Classical Heisenberg spins on the three-layer fcc(111) film, with J₁, J₁′, J₁″ and J₂

The infinite three-layer fcc(111) film consists of the integer points (x, y, z) with x − y ≡ z mod 3 and z = 0, 2 (type A) or 1 (type B), with metric R² = x² + xy + y² + 2z². Each site has a classical unit vector S in three dimensions, and H = Σ J Sᵢ·Sⱼ, counting each pair once, with couplings labelled by symmetry class.

class | R² | example | pairs per site
1 | 3 | (0,0,0) to (1,1,0), A–A | 2
1′ | 3 | (0,0,0) to (1,0,1), A–B | 2
1″ | 3 | (1,0,1) to (0,2,1), B–B | 1
2 | 6 | (0,0,0) to (0,2,1), A–B | 2

Bound the ground-state energy per site, E₀, for (J₁, J₁′, J₁″, J₂) = (6, 4, 6, 1), (10, 3, 5, −7), (12, 9, 8, −5) and (3, 2, −1, 2).

Decimal bounds are rounded outwards (lower ones down, upper ones up). Gaps come from the printed bounds.

The Luttinger–Tisza method relaxes |S| = 1 on every site to ⟨|S|²⟩ = 1 on average. The energy is then a quadratic form in Fourier modes, so E₀ ≥ min λ(k), where λ is the lowest eigenvalue of Λ = ½ Σ J e^(ik·r), summed over the separations r from one sublattice to another. Here k·r = ux + vy, and the sublattices are those of (0,0,0), (0,1,2) and (1,0,1). The nonzero upper entries are
Λ₁₁ = Λ₂₂ = J₁(cos(2u−v) + cos(u+v) + cos(u−2v))
Λ₁₃ = (1/2)J₁′(e^(iu) + e^(−iv) + e^(i(−u+v))) + (1/2)J₂(e^(i(2u−2v)) + e^(2iv) + e^(−2iu))
Λ₂₃ = (1/2)J₁′(e^(i(u−v)) + e^(iv) + e^(−iu)) + (1/2)J₂(e^(2iu) + e^(−2iv) + e^(i(−2u+2v)))
Λ₃₃ = J₁″(cos(2u−v) + cos(u+v) + cos(u−2v))

Symmetric points of the zone, with some exact eigenvalues, are:
k₁ = (0°, 0°): 3J₁, and two more
k₂ = (120°, 0°): −3J₁″/2, −3J₁/2 (×2)
k₃ = (120°, 60°): −J₁, and two more

For (6, 4, 6, 1), in terms of each class's mean C = ⟨Sᵢ·Sⱼ⟩, the energy per site is E = 12C₁ + 8C₁′ + 6C₁″ + 2C₂ ≥ −28. A squared sum of the spins a, b, c, … of a cluster is never negative, and averaging it over the cluster's symmetry images constrains these means. Brackets give the classes of its pairs. Elaborate squares can do better than simple ones, but are listed only where they match the best bound from λ.
On the equilateral triangle a (2,−1,0), b (0,0,0), c (1,1,0) [all pairs in class 1], ⟨|a + b + c|²⟩ = 3 + 6C₁, so L₁ = 1 + 2C₁ ≥ 0.
On the regular tetrahedron a (2,−1,0), b (0,0,0), c (1,1,0), d (1,0,1) [ab, ac, bc in class 1; ad, bd, cd in 1′], ⟨|a + b + c + d|²⟩ = 4 + 6C₁ + 6C₁′, so L₂ = 2 + 3C₁ + 3C₁′ ≥ 0.
On (1,0,1), (2,1,1), (0,2,1) [all pairs in class 1″], ⟨|a + b + c|²⟩ = 3 + 6C₁″, so L₃ = 1 + 2C₁″ ≥ 0.
On the regular octahedron a (0,0,0), b (1,1,0), c (−1,2,0), d (1,0,1), e (−1,1,1), f (0,2,1) [ab, ac, bc in 1; ad, ae, bd, bf, ce, cf in 1′; de, df, ef in 1″; af, be, cd in 2], ⟨|a + b + c + d + e + f|²⟩ = 6 + 6C₁ + 12C₁′ + 6C₁″ + 6C₂, so L₄ = 1 + C₁ + 2C₁′ + C₁″ + C₂ ≥ 0. So E + 29/3 = 3L₁ + (4/3)L₂ + 2L₃ + 2L₄ ≥ 0.
In floating point, λ = 7.3934, −9, −6.7071 at the symmetric points. The least found is −9.2181, at k = (110.2°, 0°). A grid of N steps along each reciprocal period misses at most B(2π/N)²/8, where B sums bounds on Λ's second derivatives in those phases. With B = 104/3, the grids N = 8, 64, 8192 (refined only where needed, in interval arithmetic) have the least λ = −8.9497, −9.2119, −9.21806, and so prove E₀ ≥ −11.7, −9.254, −9.2181, in 0.2 s. The eigenvector there would need |S|² = (3/4, 3/4, 3/2) on the sublattices.
Lyons and Kaplan fix ⟨|S|²⟩ on each type of site, so a shift of Λ’s diagonal that sums to zero costs unit spins nothing. Adding −11/100 on A and 11/50 on B lifts the least λ to −9.1905, at k = (110.9°, 0°). With B = 104/3, the grid N = 8192 has the least λ = −9.19048, and so proves E₀ ≥ −9.1905.
Coplanar spins at azimuth k·r + φ on the site at r (one φ for each sublattice), with k = (110.9°, 0°), φ = (0°, 0°, 180°), all at polar angle 90° (as whenever none is given), have C = (−0.486317, −0.095508, −0.486317, 0.163651) and E ≤ −9.1904. So −9.1905 ≤ E₀ ≤ −9.1904. Relative to the size of the upper bound, the gaps were 205% (bonds), 5.2% (squares), 0.30% (Luttinger–Tisza) and 0.0011% (Lyons–Kaplan, all from the grid and rounding).

For (10, 3, 5, −7), E = 20C₁ + 6C₁′ + 5C₁″ − 14C₂ ≥ −45.
On the regular tetrahedron a (0,0,0), b (0,−1,1), c (1,0,1), d (−1,1,1) [ab, ac, ad in 1′; bc, bd, cd in 1″], ⟨|a + b + c + d|²⟩ = 4 + 6C₁′ + 6C₁″, so L₅ = 2 + 3C₁′ + 3C₁″ ≥ 0.
On the square a (0,0,0), b (1,1,0), c (−1,1,1), d (0,2,1) [ab in 1; ac, bd in 1′; cd in 1″; ad, bc in 2], ⟨|a + b − c − d|²⟩ = 4 + 2C₁ − 4C₁′ + 2C₁″ − 4C₂, so L₆ = 2 + C₁ − 2C₁′ + C₁″ − 2C₂ ≥ 0. So E + 73/3 = (61/12)L₂ + (1/12)L₅ + (19/4)L₆ + (9/2)(1 − C₂) ≥ 0.
Here λ = 11.1752, −15, −24.6537 at the symmetric points. The least found is −24.6537, at k₃. That is weaker than the bound so far. The eigenvector at (−60°, 60°) would need |S|² = (0.86, 0.86, 1.28) on the sublattices.
Adding −7/3 on A and 14/3 on B lifts the least λ to −73/3, at k₃.
Collinear spins with k = (180°, 0°), φ = (0°, 0°, 0°) have C = (−1/3, −1/3, −1/3, 1) and E = −73/3. So E₀ = −73/3. The gaps were 85% (bonds) and 0 (squares).

For (12, 9, 8, −5), E = 24C₁ + 18C₁′ + 8C₁″ − 10C₂ ≥ −60. Better, E + 80/3 = (41/6)L₂ + (3/2)L₅ + (7/2)L₆ + 3(1 − C₂) ≥ 0.
Here λ = 19.6077, −18, −27.0880 at the symmetric points. The least found is −27.0880, at k₃. That is weaker than the bound so far. The eigenvector at (120°, 60°) would need |S|² = (0.84, 0.84, 1.32) on the sublattices.
Adding −8/3 on A and 16/3 on B lifts the least λ to −80/3, at k₃.
Collinear spins with k = (180°, 0°), φ = (0°, 0°, 0°) have C = (−1/3, −1/3, −1/3, 1) and E = −80/3. So E₀ = −80/3. The gaps were 125% (bonds) and 0 (squares).

For (3, 2, −1, 2), E = 6C₁ + 4C₁′ − C₁″ + 4C₂ ≥ −15.
On the tetrahedron a (0,0,0), b (1,1,0), c (−1,2,0), d (1,0,1) [ab, ac, bc in 1; ad, bd in 1′; cd in 2], L₇ = ⟨|a + b + 2c + d|²⟩ = 7 + 10C₁ + 4C₁′ + 4C₂ ≥ 0.
On the sites of L₇, ⟨|a + b + c + d|²⟩ = 4 + 6C₁ + 4C₁′ + 2C₂, so L₈ = 2 + 3C₁ + 2C₁′ + C₂ ≥ 0.
On the tetrahedron a (0,0,0), b (1,0,1), c (−1,1,1), d (0,2,1) [ab, ac in 1′; bc, bd, cd in 1″; ad in 2], L₉ = ⟨|a − b − c + 2d|²⟩ = 7 − 4C₁′ − 6C₁″ + 4C₂ ≥ 0.
On a (0,0,0), b (1,1,0), c (−1,2,0), d (1,0,1), e (0,2,1) [ab, ac, bc in 1; ad, bd, be, ce in 1′; de in 1″; ae, cd in 2], L₁₀ = ⟨|a + b + c + d + e|²⟩ = 5 + 6C₁ + 8C₁′ + 2C₁″ + 4C₂ ≥ 0. So E + 155/24 = (1/8)L₇ + (5/6)L₈ + (7/24)L₉ + (3/8)L₁₀ ≥ 0.
Here λ = −7.3923, −9/2, −4.4641 at the symmetric points. The least found is −7.3923, at k₁. That is weaker than the bound so far. The eigenvector at (0°, 0°) would need |S|² = (0.317, 0.317, 2.366) on the sublattices.
Adding −23/18 on A and 23/9 on B lifts the least λ to −52/9, at k₁ and k₂. With B = 56/3, the grid N = 8192 has the least λ = −52/9, and so proves E₀ ≥ −5.7778.
Collinear spins with k = (120°, 60°), φ = (0°, 120°, 60°) have C = (−1/3, 1/3, −1/3, −1) and E = −13/3. Noncoplanar spins with k = (120°, 0°), φ = (0°, 0°, 0°) and polar angles (63.6°, 63.6°, 180°) have C = (−0.203449, −0.444635, 1, −0.444635) and E ≤ −5.7777. So −5.7778 ≤ E₀ ≤ −5.7777. The gaps were 160% (bonds), 12% (squares) and 0.0017% (Lyons–Kaplan, all from the grid and rounding).